Weighted cluster bounds for the Kondo lattice model on the tetragonal lattice at n = 3/5

Spin-½ electrons move on an infinite three-dimensional lattice. Each site i also has a localized spin ½, labelled i′. The bond vectors, in the lattice basis, are of two types:
  α (in the layers): (1,0,0), (0,1,0), with t = 1
  β (between layers): (0,0,1), with t = 0.5
Each site has six bonds.

  H = −Σ_bonds t T_ij + Σ_sites J_K S_i·S_i′,

with T_ij = Σ_σ (c†_iσ c_jσ + h.c.), n_i = n_i↑ + n_i↓ and S_i the spin at i. Here J_K = 0.5. There are n = 3/5 electrons per site, and e is the ground-state energy per site. How well do clusters of 2 to 6 sites, and stars, bound e from below?

Bounds are rounded outwards (lower ones down, upper ones up), and levels are rounded down unless marked “about”. Unless stated otherwise, gaps and percentages come from the printed numbers.

Single bonds. Sharing each site's terms equally among its bonds writes H − μ Σ n_i, with μ = −5.7, as a sum of two-site operators h.
  α, 2 per cell: h = −T_12 + (1/12)(S_1·S_1′ + S_2·S_2′) + 0.95(n_1 + n_2). With N = 0 to 4 electrons the lowest levels are 0, 223/240 − (1/24)√601 ≥ −0.0924, −0.1014, 679/240 − (1/24)√601 ≥ 1.8076 and 3.8.
  β, 1 per cell: h = −0.5 T_12 + (1/12)(S_1·S_1′ + S_2·S_2′) + 0.95(n_1 + n_2). The levels are 0, 223/240 − (1/24)√157 ≥ 0.4070, 0.8971, 679/240 − (1/24)√157 ≥ 2.3070 and 3.8.
A cell has ⟨Σ n_i⟩ = 0.6, so e ≥ 2 × (−0.1014) + 0 − 5.7 × 0.6 = −3.6228.

Stars. Give each site its own terms, with μ = −1, and half of each of its bonds. Its neighbours then enter through a single orbital 2, with hopping ½√(Σt²).
  Σt² = 4 × 1² + 2 × 0.5², so h = −√1.125 T_12 + 0.5 S_1·S_1′ + n_1, with lowest levels 0, 0.3125 − 0.0625√313 ≥ −0.7933, −1.3544, 1.3125 − 0.0625√409 ≥ 0.0485 and 2 for N = 0 to 4.
So e ≥ −1.3544 − 1 × 0.6 = −1.9544.

Upper bounds come from trial states. Uncorrelated sites, filled at random so as to minimize just the on-site terms, have energy −0.225. A Fermi sea among frozen local spins (a net spin of 0.26 per site) gives e ≤ −1.5083. Separate rods holding 1/2 of the bonds, in matrix-product states of bond dimension 50, give e ≤ −1.2282. A gap is the distance from a lower bound to −1.5083, relative to the energy −0.225 + 1.5083 = 1.2833 gained over the uncorrelated sites.

Anderson's clusters. Averaging a ground state over the lattice's symmetries keeps its energy and gives equivalent terms equal means. So if a cluster operator h has the same total coefficient, for each type of term, as one cell of H − μ Σ n_i, then e − 0.6μ = ⟨h⟩, which is at least the lowest level λ of h over all sectors of particle number and Sᶻ. Each bound has its own best μ, and a cluster's means refer to a mixture of the lowest states of h with the right density. The table gives the lower bound on e when each total is shared equally, and when the shares are optimized. Sites are named by position, so 100 is the site at (1,0,0).
row | sites | shape | bonds | largest sector | equal weights | optimized | gap | seconds
(a) | 000 001 010 | path | 1α 1β | 56 | −3.7296 | −3.0227 | 118% | 0.1
(b) | 000 001 010 011 | 4-ring | 2α 2β | 346 | −2.8266 | −2.8266 | 103% | <0.1
(c) | 000 001 010 100 | star | 2α 1β | 346 | −3.0405 | −2.7426 | 96% | 0.3
(d) | 000 001 010 100 110 | 4-ring, one dangling site | 4α 1β | 2252 | −2.5130 | −2.4061 | 70% | 3
(e) | 001 010 011 021 111 | star | 3α 1β | 2252 | −2.5945 | −2.3144 | 63% | 2
(f) | 011 101 110 111 121 211 | star | 4α 1β | 15184 | −2.3384 | −2.0584 | 43% | 51
Optimized, (e) with 5 sites beats every equal-weight row. At equal size, optimized (c) beats (b) and (e) beats (d) despite having fewer bonds. No row reaches the star bound.

Number the sites as listed, from 1. Row (a) has bonds α 13, β 12. Its optimized weights, at μ = −4.78, round to
  h = −2 T_13 − 0.5 T_12 + 0.24 S_1·S_1′ + 0.07 S_2·S_2′ + 0.19 S_3·S_3′ + 2.43 n_1 + 0.42 n_2 + 1.93 n_3.
With 0, 1, 2, … electrons the lowest levels are about 0.00, −0.153, −0.155, 0.42, 1.09, 5.21, 9.56. The proved minimum gives e ≥ −0.1552 − 4.78 × 0.6 = −3.0232. A separate certificate, not shown, has less rounded coefficients, and its own minimum over all particle numbers gives −3.0227.

Row (c) has bonds α 13 14, β 12. Its optimized weights, at μ = −1.93, round to
  h = −2(T_13 + T_14)/2 − 0.5 T_12 + 0.42 S_1·S_1′ + 0.08(S_3·S_3′ + S_4·S_4′)/2 + 1.5 n_1 − 0.03 n_2 + 0.46(n_3 + n_4)/2.
The levels are about 0.00, −0.89, −1.585, −1.584, −1.577, −1.37, −1.12, 1.15, 3.86. The proved minimum gives e ≥ −1.5851 − 1.93 × 0.6 = −2.7431. A separate certificate with less rounded coefficients gives −2.7426.

Row (d) has bonds α 13 14 35 45, β 12. Its optimized weights, at μ = −1.23, round to
  h = −1.24(T_13 + T_14)/2 − 0.76(T_35 + T_45)/2 − 0.5 T_12 + 0.17 S_1·S_1′ + 0.01 S_2·S_2′ + 0.28(S_3·S_3′ + S_4·S_4′)/2 + 0.04 S_5·S_5′ + 0.71 n_1 + 0.21 n_2 + 0.16(n_3 + n_4)/2 + 0.15 n_5.
The levels are about 0.00, −0.87, −1.641, −1.668, −1.666, −1.646, −1.50, −1.06, −0.59, 0.86, 2.46. The proved minimum gives e ≥ −1.6682 − 1.23 × 0.6 = −2.4062. A separate certificate with less rounded coefficients gives −2.4061.

Row (e) has bonds α 13 34 35, β 23. In its certificate, at μ = −1.11, h is the sum over rows of the coefficient times the average of the operators.
operators | equal share | mean at equal shares (uncertified) | optimized coefficient, rounded
S_i·S_i′, total 0.5:
  S_1·S_1′, S_4·S_4′, S_5·S_5′ | 3/5 | −0.26 | 0
  S_2·S_2′ | 1/5 | −0.01 | 0
  S_3·S_3′ | 1/5 | −0.01 | 0.5
n_i, total 1.11:
  n_1, n_4, n_5 | 3/5 | 0.61 | 0
  n_2 | 1/5 | 0.16 | 0
  n_3 | 1/5 | 1.00 | 1.11
The terms that leave no choice add −2(T_13 + T_34 + T_35)/3 − 0.5 T_23.
The levels are about 0.00, −0.94, −1.648, −1.648, −1.648, −1.648, −1.648, −1.648, −1.648, 0.02, 2.22. The proved minimum gives e ≥ −1.6484 − 1.11 × 0.6 = −2.3144. Equal weights let ⟨n_3⟩ exceed ⟨n_2⟩ by 0.84, and the optimum brings both to about 0.60.

Reweighting (e) gains 0.2801, or 26% of its gap at equal weights. By the unrounded bounds of separate runs, reweighting only n_i gives 74% of that gain and only S_i·S_i′ gives 24%.

The gap 0.8061 of (e) splits among the terms of H by the difference of their uncertified means:
term | coefficient per site | mean in the bound | in the best trial state | part of the gap
T_ij on α bonds | −2 | 0.96755 | 0.68079 | 0.5735
T_ij on β bonds | −0.5 | 0.72566 | 0.28451 | 0.2206
S_i·S_i′ | 0.5 | −0.03291 | −0.00900 | 0.0120

Result: −1.9544 ≤ e ≤ −1.5083, a gap of 35%. The lower bound comes from the stars, as worked above.